Barta and Temple with polynomials for a Coulomb-plus-linear potential in a ball

(a) A particle in the unit ball, with ψ = 0 on the boundary, has H = −∇² + V with V = 1/r + 4r (ħ²/2m = 1). E₀ is its lowest energy with angular momentum ℓ = 1. Enclose E₀.
(b) As in (a), with V = 2/r + 4r.

Bounds are rounded outwards (lower ones down, upper ones up), the second level without V is rounded down, and energy variances are rounded up. Gaps and percentages come from the rounded numbers as printed.

(a) Writing ψ = rYf(r), with Y a spherical harmonic, makes f a radial function in 5 dimensions, with ∇²f = f″ + 4f′/r and weight r⁴.

If f > 0 inside, Barta's inequality gives E₀ ≥ inf U, where U = Hf/f.

For f = (1 − r)(1 − r/2) = 1 − 3r/2 + r²/2, Hf = 7/r − 13/2 + 9r/2 − 6r² + 2r³, and
  r(2 − r)(1 − r)(U − 109/5) = 14 − 283r/5 + 372r²/5 − 169r³/5 + 4r⁴ = (r − 3/5)²[(1 − r)(25 − 4r) + 321/26] + (529/650)(r − 19/23)² ≥ 0
so E₀ ≥ 109/5 = 21.8.

For f = (1 − r)(1 − r²/2) = 1 − r − r²/2 + r³/2, Hf = 5/r + 4 − 11r/2 − 7r²/2 − 2r³ + 2r⁴, and
  r(2 − r²)(U − 23) = 10 − 28r + 7r² + 23r³ − 4r⁴ = r(r − 1/2)²(19 − 4r) + 27(r − 131/216)² + 119/1728 ≥ 0
so E₀ ≥ 23.

Without V the second level of this sector is j² > 59, with j the second zero of the Bessel function of order 3/2. As
  r(V − 4) = 1 − 4r + 4r² = 4(r − 1/2)² ≥ 0
H's second level is E₁ ≥ 59 + 4 = 63 = ρ. If E₁ ≥ ρ, then (H − E₀)(H − ρ) ≥ 0, so a state of mean energy η < ρ and variance σ² gives Temple's bounds η − σ²/(ρ − η) ≤ E₀ ≤ η.

For f = 1 − 9r²/4 + 5r³/4, (H − 24)f = 1/r − 3/2 − 83r/4 + 221r²/4 − 39r³ + 5r⁴. Averaging over the normalized measure, ⟨rⁿ⟩ = 5/(n + 5). Then
  ‖f‖² = ⟨1 − 9r²/2 + 5r³/2 + 81r⁴/16 − 45r⁵/8 + 25r⁶/16⟩ = 1 − 45/14 + 25/16 + 45/16 − 45/16 + 125/176 = 9/154
  (f, (H − 24)f) = ⟨1/r − 3/2 − 23r + 479r²/8 + 93r³/16 − 581r⁴/4 + 2509r⁵/16 − 60r⁶ + 25r⁷/4⟩ = 5/4 − 3/2 − 115/6 + 2395/56 + 465/128 − 2905/36 + 2509/32 − 300/11 + 125/48 = 2417/88704
  ‖(H − 24)f‖² = ⟨1/r² − 3/r − 157/4 + 691r/4 + 2989r²/16 − 17327r³/8 + 74497r⁴/16 − 4517r⁵ + 4147r⁶/2 − 390r⁷ + 25r⁸⟩ = 5/3 − 15/4 − 157/4 + 3455/24 + 2135/16 − 86635/64 + 372485/144 − 4517/2 + 1885/2 − 325/2 + 125/13 = 1553/7488
so η = 24 + (2417/88704)/(9/154) = 126833/5184 and σ² = (1553/7488)/(9/154) − (2417/5184)² < 3.34. Thus E₀ ≥ 126833/5184 − 3.34/(63 − 126833/5184) > 24.379.

So 24.379 ≤ E₀ ≤ 24.467, a gap of 0.44% of the kinetic energy (20.2). Numerically (uncertified) E₀ ≈ 24.4074. On the same scale the lower bounds 21.800, 23.000 and 24.379 miss it by 13%, 7.0% and 0.14%, and the upper by 0.30%.

(b) For f = (1 − r)(1 − r/2) = 1 − 3r/2 + r²/2, Hf = 8/r − 8 + 5r − 6r² + 2r³, and
  r(2 − r)(1 − r)(U − 70/3) = 16 − 188r/3 + 80r² − 106r³/3 + 4r⁴ = (r − 2/3)²[(1 − r)(26 − 4r) + 11/2] + (121/18)(r − 6/11)² ≥ 0
so E₀ ≥ 70/3 > 23.333.

For f = (1 − r)(1 − r²/2) = 1 − r − r²/2 + r³/2, Hf = 6/r + 3 − 6r − 3r² − 2r³ + 2r⁴, and
  r(2 − r²)(U − 124/5) = 12 − 158r/5 + 6r² + 124r³/5 − 4r⁴ = r(r − 3/5)²(20 − 4r) + (786/25)(r − 485/786)² + 23/786 ≥ 0
so E₀ ≥ 124/5 = 24.8.

As
  r(V − 28/5) = 2 − 28r/5 + 4r² = 4(r − 7/10)² + 1/25 ≥ 0
H's second level is E₁ ≥ 59 + 28/5 > 64 = ρ.

For f = 1 − 9r²/4 + 5r³/4, (H − 26)f = 2/r − 7/2 − 23r + 61r² − 83r³/2 + 5r⁴. Averaging over the normalized measure, ⟨rⁿ⟩ = 5/(n + 5). Then
  ‖f‖² = ⟨1 − 9r²/2 + 5r³/2 + 81r⁴/16 − 45r⁵/8 + 25r⁶/16⟩ = 1 − 45/14 + 25/16 + 45/16 − 45/16 + 125/176 = 9/154
  (f, (H − 26)f) = ⟨2/r − 7/2 − 55r/2 + 571r²/8 + 47r³/8 − 161r⁴ + 1357r⁵/8 − 505r⁶/8 + 25r⁷/4⟩ = 5/2 − 7/2 − 275/12 + 2855/56 + 235/64 − 805/9 + 1357/16 − 2525/88 + 125/48 = 727/44352
  ‖(H − 26)f‖² = ⟨4/r² − 14/r − 319/4 + 405r − 64r² − 4991r³/2 + 5595r⁴ − 5293r⁵ + 9329r⁶/4 − 415r⁷ + 25r⁸⟩ = 20/3 − 35/2 − 319/4 + 675/2 − 320/7 − 24955/16 + 9325/3 − 5293/2 + 46645/44 − 2075/12 + 125/13 = 7715/48048
so η = 26 + (727/44352)/(9/154) = 68119/2592 and σ² = (7715/48048)/(9/154) − (727/2592)² < 2.67. Thus E₀ ≥ 68119/2592 − 2.67/(64 − 68119/2592) > 26.209.

So 26.209 ≤ E₀ ≤ 26.281, a gap of 0.36% of the kinetic energy (20.2). Numerically (uncertified) E₀ ≈ 26.2472. On the same scale the lower bounds 23.333, 24.800 and 26.209 miss it by 14%, 7.2% and 0.19%, and the upper by 0.17%.